A two-dimensional donor in a disc with a magnetic field and a flux line: hypervirial bounds

In effective atomic units, H = ½(−i∇ + A)² − 1/r acts in the 2D continuum region r < 1.5, with ψ = 0 at r = 1.5. The vector potential A_φ = ½r + 0.25/r describes a uniform field B = 1 and a line of 0.25 flux quanta at the centre. States go as e^(imφ). The wave function is regular at r = 0. Use moments of the density to locate E, the lowest level with m = −2, and its force on the wall at r = R = 1.5, meaning −∂E/∂R at fixed potential. Levels are counted within that sector.

Bounds, including intermediate ones, are rounded outwards (lower ones down, upper ones up), and the e at which the search starts is rounded down. Gaps come from the printed numbers.

Here ½(m/r + A_φ)² = (49/32)/r² − 0.875 + 0.125r², so the kinetic energy has angular momentum 7/4. With r = 1.5x and e = 4.5E, u = √r × (radial function) obeys −u″ + Qu = eu, where Q = (45/16)/x² − 3/x − 63/16 + (81/64)x². Let ∫u² dx = 1 and w = u′(1)². For g(0) = 0, the commutator with g∂ + ∂g gives ⟨Dg⟩ = g(1)w, where Dg = ½g‴ + 2(e − Q)g′ − Q′g. So
  g = x: w = 2e + 3⟨1/x⟩ + 63/8 − (81/16)⟨x²⟩
  g = x²: w = 4e⟨x⟩ − (45/8)⟨1/x⟩ + 9 + (63/4)⟨x⟩ − (243/32)⟨x³⟩
  g = x³: w = 6e⟨x²⟩ − 33/4 + 15⟨x⟩ + (189/8)⟨x²⟩ − (81/8)⟨x⁴⟩
  g = x⁴: w = 8e⟨x³⟩ − (39/8)⟨x⟩ + 21⟨x²⟩ + (63/2)⟨x³⟩ − (405/32)⟨x⁵⟩
  g = x⁵: w = 10e⟨x⁴⟩ + (15/2)⟨x²⟩ + 27⟨x³⟩ + (315/8)⟨x⁴⟩ − (243/16)⟨x⁶⟩
  g = x⁶: w = 12e⟨x⁵⟩ + (255/8)⟨x³⟩ + 33⟨x⁴⟩ + (189/4)⟨x⁵⟩ − (567/32)⟨x⁷⟩
  g = x⁷: w = 14e⟨x⁶⟩ + (285/4)⟨x⁴⟩ + 39⟨x⁵⟩ + (441/8)⟨x⁶⟩ − (81/4)⟨x⁸⟩
  g = x⁸: w = 16e⟨x⁷⟩ + (1029/8)⟨x⁵⟩ + 45⟨x⁶⟩ + 63⟨x⁷⟩ − (729/32)⟨x⁹⟩
If Dg > 0 inside and g(1) ≤ 0, the two sides have opposite signs, so no level has that e. Dg is linear in e, so checking two energies excludes all between. The windows below are placed knowing the levels, from local-energy bounds.

The terms −0.875 + 0.125r² are at least −0.875. Removing the wall at r = 1.5 lowers every level, to the Coulomb level n = 7/4 + 1/2 = 9/4, so E ≥ −1²/(2·2.25²) − 0.875 ≥ −0.9738. The search therefore starts at e = −5.

g = x − 3x² + 2x³ has g(1) = 0 and
  x·Dg = e(2x − 12x² + 12x³) + 159/8 − (285/8)x − (69/4)x² + (675/16)x³ + (729/32)x⁴ − (81/4)x⁵.
At e = −5 that is 159/8 − (365/8)x + (171/4)x² − (285/16)x³ + (729/32)x⁴ − (81/4)x⁵, whose coefficients of x^j(1 − x)^(5 − j) are 159/8, 215/4, 59, 567/16, 1033/32, 55/32.
At e = 4 that is 159/8 − (221/8)x − (261/4)x² + (1443/16)x³ + (729/32)x⁴ − (81/4)x⁵, which stays above 0.65 on 0 < x < 1, coming closest near x = 0.61.
This excludes −5 ≤ e ≤ 4.

g = 2x + x² − 12x³ + 9x⁴ has g(1) = 0 and
  x·Dg = e(4x + 4x² − 72x³ + 72x⁴) + 3/8 + (495/4)x − (1665/8)x² − (837/8)x³ + (8829/32)x⁴ + (243/2)x⁵ − (3645/32)x⁶.
At e = 4 that is 3/8 + (559/4)x − (1537/8)x² − (3141/8)x³ + (18045/32)x⁴ + (243/2)x⁵ − (3645/32)x⁶, which stays above 0.37 on 0 < x < 1, coming closest near x = 0.
At e = 7 that is 3/8 + (607/4)x − (1441/8)x² − (4869/8)x³ + (24957/32)x⁴ + (243/2)x⁵ − (3645/32)x⁶, which stays above 0.066 on 0 < x < 1, coming closest near x = 0.62.
This excludes 4 ≤ e ≤ 7.

g = x − 4x² + 27x³ − 68x⁴ + 64x⁵ − 20x⁶ has g(1) = 0 and
  x·Dg = e(2x − 16x² + 162x³ − 544x⁴ + 640x⁵ − 240x⁶) + 51/2 − (2007/8)x + (1347/2)x² − (5043/16)x³ − (8169/8)x⁴ + (12693/8)x⁵ − (675/8)x⁶ − 972x⁷ + (2835/8)x⁸.
At e = 7 that is 51/2 − (1895/8)x + (1123/2)x² + (13101/16)x³ − (38633/8)x⁴ + (48533/8)x⁵ − (14115/8)x⁶ − 972x⁷ + (2835/8)x⁸, which stays above 0.73 on 0 < x < 1, coming closest near x = 0.24.
At e = 10 that is 51/2 − (1847/8)x + (1027/2)x² + (20877/16)x³ − (51689/8)x⁴ + (63893/8)x⁵ − (19875/8)x⁶ − 972x⁷ + (2835/8)x⁸, which stays above 0.077 on 0 < x < 1, coming closest near x = 0.62.
This excludes 7 ≤ e ≤ 10.

g = x − 4x² + 62x³ − 620x⁴ + 2065x⁵ − 3028x⁶ + 2048x⁷ − 524x⁸ has g(1) = 0 and
  x·Dg = e(2x − 16x² + 372x³ − 4960x⁴ + 20650x⁵ − 36336x⁶ + 28672x⁷ − 8384x⁸) + 51/2 − (4317/8)x + (7779/2)x² + (62835/16)x³ − (482097/8)x⁴ + (1013421/8)x⁵ − (982029/8)x⁶ + (927261/16)x⁷ + (165123/8)x⁸ − 41472x⁹ + (95499/8)x¹⁰.
At e = 24 that is 51/2 − (3933/8)x + (7011/2)x² + (205683/16)x³ − (1434417/8)x⁴ + (4978221/8)x⁵ − (7958541/8)x⁶ + (11937309/16)x⁷ − (1444605/8)x⁸ − 41472x⁹ + (95499/8)x¹⁰, which stays above 0.82 on 0 < x < 1, coming closest near x = 0.72.
At e = 33 that is 51/2 − (3789/8)x + (6723/2)x² + (259251/16)x³ − (1791537/8)x⁴ + (6465021/8)x⁵ − (10574733/8)x⁶ + (16066077/16)x⁷ − (2048253/8)x⁸ − 41472x⁹ + (95499/8)x¹⁰, which stays above 3.4 on 0 < x < 1, coming closest near x = 0.80.
This excludes 24 ≤ e ≤ 33.

Local-energy bounds show that the lowest level is the only one between e = 10 and 24, with the next Δ ≈ 40.6 higher. For each degree of g, linear programs extend chains of excluded windows inwards from those two values until the steps become small, each aimed part of the way to the known level and checked exactly. On what is left, any g with g(1) = 1 puts w between the extremes of Dg.
degree | new windows | e ≥ | e ≤ | gap/Δ | w ≥ | w ≤ | seconds
4 | 0 | 10 | 24 | 0.34 | 31 | 61 | 0.07
6 | 3 | 11 | 24 | 0.32 | 33 | 61 | 0.1
8 | 13 | 13.9 | 15.0 | 0.027 | 39.3 | 41.5 | 0.4
10 | 13 | 14.292 | 14.353 | 0.0015 | 40.06 | 40.19 | 0.4
12 | 13 | 14.3241 | 14.3270 | 7.1e-5 | 40.1278 | 40.1336 | 0.6
The best of these give 3.18313 ≤ E ≤ 3.18378, and the force w/(2R³) = w/6.75 lies between 5.94485 and 5.94572.

The eigenfunction has e ≈ 14.33, ⟨1/x⟩ ≈ 1.837, ⟨x⟩ ≈ 0.5937 and ⟨x²⟩ ≈ 0.3764 (uncertified), so the first relation reads w ≈ 28.66 + 5.51 + 7.88 − 1.91 ≈ 40.1.